Bounds on ground-state correlations in the extended Hubbard model on the dimerized chain at n = 5/8

Spin-½ electrons move on an infinite one-dimensional lattice with sites A and B in each cell. Each cell's bonds, with the far end's cell offset in brackets, are of two types:
  α (strong): A–B, with t = 1, V = 0.5
  β (weak): B–A(1), with t = 0.8, V = 0.4
Each site has two bonds.

  H = Σ_bonds [−t T_ij + V n_i n_j] + Σ_sites U d_i,

with T_ij = Σ_σ (c†_iσ c_jσ + h.c.), n_i = n_i↑ + n_i↓ and d_i = n_i↑ n_i↓. Here U = 16. There are n = 5/8 electrons per site, or 5/4 per cell, and e is the ground-state energy per site. What can be proved about ⟨d(A0)⟩ and ⟨S(B0)·S(A1)⟩, with S_i the spin at i, and about other local means, in any ground state averaged over the translations and point symmetries of H? Sites are named by position, so B1 is site B of cell 1.

Bounds and proved ranges are rounded outwards (lower ends down, upper ends up), and a tiny safety margin can shift even round values. Percentages and ratios come from the printed numbers.

Averaging also over spin rotations changes none of the means bounded here. The state's expectation values (moments) have the given density, and obey four more kinds of constraint. Minimizing and maximizing a mean over all symmetric moments that do so is a semidefinite program, whose dual certifies the range.

Positivity: ⟨O†O⟩ ≥ 0 for every O on one bond, and for all linear combinations of the following. Operators are taken from windows: those of radius 0 to 5, counted in bonds, around the site A0 hold 1, 3, 5, 7, 9 and 11 sites. The largest supplies c_i; b_i. That of radius 2 supplies S_i; {n_i, n_i²}; c_i c_i; c†_i c_j; c_i c_j; ñ_i c_j; S_i c_j; c†_i c_j c_j; S_i S_j; c†_i c_j c_k; S_i c_l. Here a pair i, j is a bond; a triple i, j, k is any three connected sites; l is two bonds from i; ñ_i = n_i − 1; b_iσ = (2n_i,−σ − 1)c_iσ. Adjoints and all spin components are included. Positivity is also imposed for all O on the sites A0 B0 A1. These involve 771 moments and give e ≥ −0.5044.

Energy: a ground state lies below every trial state. Uncorrelated sites, filled at random so as to minimize just the on-site terms, have energy 45/256. A Hartree–Fock state (local spins up to 0.31, a net spin of 0.31 per site) gives e ≤ −0.3955. Matrix-product states of bond dimension 16, 40 and 100 give e ≤ −0.4556, −0.4579 and −0.4583. So the moments' energy is held below −0.4583.

Stationarity: ⟨[H, O]⟩ = 0 for every number-conserving O. A search among O of low degree gave 18 independent equations with no new moments, raising the bound to −0.5036.

Stability: the state is a ground state of H − μN for some chemical potential μ, so ⟨O†[H − μN, O]⟩ ≥ 0. This is imposed for linear combinations of one-site operators from the window of radius 2. Since μ is unknown, they have to conserve N. For Hermitian O it is the sum rule ⟨[O, [H, O]]⟩ ≥ 0, and with X_ij = Σ_σ (c†_iσ c_jσ + h.c.) n_i,−σ:
  O = d(A1) gives ⟨X(A1,B1)⟩ + 0.8⟨X(B0,A1)⟩ ≥ 0;
  O = n(A1) gives ⟨T(A1,B1)⟩ + 0.8⟨T(B0,A1)⟩ ≥ 0.

The table has the proved ranges as constraints are added, and then as some are weakened again.
constraints | ⟨d(A0)⟩ | ⟨S(B0)·S(A1)⟩ | seconds
single bonds and energy | 0.0000 to 0.0333 | −0.361 to 0.096 | <0.1
positivity and energy | 0.0000 to 0.0121 | −0.238 to 0.045 | 3
+ stationarity | 0.0010 to 0.0071 | −0.213 to 0.039 | 3
+ stability | 0.0010 to 0.0071 | −0.213 to 0.039 | 3
all four, with the mean-field ceiling −0.3955 | 0.0000 to 0.0113 | −0.267 to 0.089 | 3
no energy ceiling | 0.0000 to 0.3126 | −0.461 to 0.157 | 3
no energy ceiling and no stability | 0.0000 to 0.3126 | −0.461 to 0.157 | 3
For ⟨d(A0)⟩, stationarity narrows the range by 50%. With no ceiling it is 51 times as wide. For ⟨S(B0)·S(A1)⟩, stationarity narrows the range by 11%. With no ceiling it is 2.5 times as wide.

With all constraints, and P_ij = c†_i↑ c†_i↓ c_j↓ c_j↑ + h.c., the proved ranges are these, beside uncertified values.
mean | bonds apart | proved range | best trial state | mean field
⟨d(A0)⟩ | 0 | 0.0010 to 0.0071 | 0.0037 | 0.0000
⟨T(A0,B0)⟩ | 1 | 0.622 to 0.879 | 0.769 | 0.638
⟨T(B0,A1)⟩ | 1 | 0.523 to 0.837 | 0.664 | 0.532
⟨T(A0,A1)⟩ | 2 | −0.144 to 0.453 | 0.294 | −0.225
⟨T(B0,A2)⟩ | 3 | −0.495 to 0.434 | 0.036 | −0.105
⟨T(A0,B1)⟩ | 3 | −0.480 to 0.396 | 0.039 | −0.048
⟨S(B0)·S(A1)⟩ | 1 | −0.213 to 0.039 | −0.139 | 0.080
⟨S(A0)·S(B0)⟩ | 1 | −0.203 to 0.030 | −0.139 | 0.072
⟨S(A0)·S(A1)⟩ | 2 | −0.204 to 0.051 | −0.094 | 0.094
⟨S(B0)·S(A2)⟩ | 3 | −0.318 to 0.250 | 0.037 | 0.097
⟨n(B0) n(A1)⟩ | 1 | 0.254 to 0.368 | 0.311 | 0.320
⟨n(A0) n(B0)⟩ | 1 | 0.246 to 0.342 | 0.283 | 0.289
⟨n(A0) n(A1)⟩ | 2 | 0.322 to 0.437 | 0.381 | 0.378
⟨n(B0) n(A2)⟩ | 3 | 0.239 to 0.541 | 0.389 | 0.388
⟨P(A0,B0)⟩ | 1 | −0.001 to 0.012 | 0.006 | 0.000
⟨P(B0,A1)⟩ | 1 | −0.002 to 0.011 | 0.004 | 0.000

The sign of the spin correlation is left open for ⟨S(B0)·S(A1)⟩, ⟨S(A0)·S(B0)⟩, ⟨S(A0)·S(A1)⟩ and ⟨S(B0)·S(A2)⟩. The ranges exclude the mean-field value of ⟨d(A0)⟩, ⟨T(A0,A1)⟩, ⟨S(B0)·S(A1)⟩, ⟨S(A0)·S(B0)⟩ and ⟨S(A0)·S(A1)⟩. The energy itself is known to 7.1% of the 0.6341 gained over the uncorrelated sites: −0.5036 ≤ e ≤ −0.4583.